7 repelling beads joined by 10 springs

Classical beads a to g move in three dimensions. Each of the springs ab, af, bc, bf, bg, cd, de, dg, ef, fg has the energy r²/2, and each of the 21 pairs of beads adds 1/r, r being their distance. Springs can cross. Enclose the lowest energy E₀.

Bounds are rounded outwards (lower ones down, upper ones up), the best c down, and energies in other dimensions up. Gaps come from the printed bounds.

For any w > 0, 1/r ≥ m(w) − wr²/2 with m = (3/2)w^(1/3), and equality at w = 1/r³. Giving each pair a weight w leaves Σ m(w) plus a quadratic form in the positions, with the matrix Ω = L − L(w), where L is the springs' graph Laplacian and L(w) that of the weights. So Ω ⪰ 0 proves E₀ ≥ Σ m(w).

Equal weights. The degrees are 2, 4, 2, 3, 2, 4, 3, and det(λ − L) = λ(λ² − 5λ + 5)(λ² − 7λ + 9)(λ² − 8λ + 14). Its lowest nonzero root, 1.382, must cover the eigenvalue 7w of L(w), so w = 0.1974 (rounded down) and E₀ ≥ 18.34.

Paths. There are 10, 10, 1 pairs at graph distances D = 1, 2, 3. Try w = c/D³. By Cauchy–Schwarz a pair's r² is at most D times the sum of r² along a shortest path, so it loads each spring there by c/D², shared equally among such paths. The loads, divided by c, are
bc ef: 1 + 3/4 + (1/4)/9 = 1.7778
dg: 1 + 2/4 + (1/2)/9 = 1.5556
cd de: 1 + 2/4 + (1/4)/9 = 1.5278
bf: 1 + 2/4 = 1.5
ab af: 1 + (3/2)/4 + (1/2)/9 = 1.4306
bg fg: 1 + (3/2)/4 + (1/4)/9 = 1.4028
Loads up to 1 keep Ω ⪰ 0, so c ≈ 0.5625. The unrounded c gives m ≈ 1.2382, 0.6191, 0.4127 and E₀ ≥ 18.98. Testing Ω directly allows c = 0.6982, for 20.40.

Free weights. E is convex in the Gram matrix of the beads, so its minimum in 6 dimensions is easy to find, and its unrounded distances give the best w, here rounded down.
pairs | D | r | w | m
ab af | 1 | 1.154 | 0.65 | 1.299359
bc ef | 1 | 1.304 | 0.45 | 1.149464
bf | 1 | 1.093 | 0.764 | 1.371268
bg fg | 1 | 1.114 | 0.722 | 1.345665
cd de | 1 | 1.219 | 0.552 | 1.230470
dg | 1 | 1.181 | 0.606 | 1.269352
ac ae | 2 | 2.410 | 0.0714 | 0.622287
ag | 2 | 1.886 | 0.149 | 0.795219
bd df | 2 | 1.708 | 0.2 | 0.877205
be cf | 2 | 2.014 | 0.122 | 0.743951
ce | 2 | 2.156 | 0.0998 | 0.695774
cg eg | 2 | 1.562 | 0.262 | 0.959824
ad | 3 | 2.626 | 0.0552 | 0.571133
Ω has the diagonal 0.353, 1.092, 0.443, 0.835, 0.443, 1.092, 0.277, and exact elimination finds only the positive pivots 0.353, 0.745, 0.120, 0.01, 0.005, 0.003. So E₀ ≥ 21.1591. Weights of 14 digits (<0.01 s) give 21.168871, and with the best of 150 descents in 3D,
21.168871 ≤ E₀ ≤ 21.168872.

Relative to the upper bound, the gap is 13% with equal weights, 10% with paths, 3.6% with the best c and under 0.0001% with free weights. The relaxed optimum spans 3 dimensions (numerically), with Σx² = 4.87, 2.92, 0.726 along its principal axes. The best energies found in 1D (25.7763) and in 2D (21.3881) obey the same bound.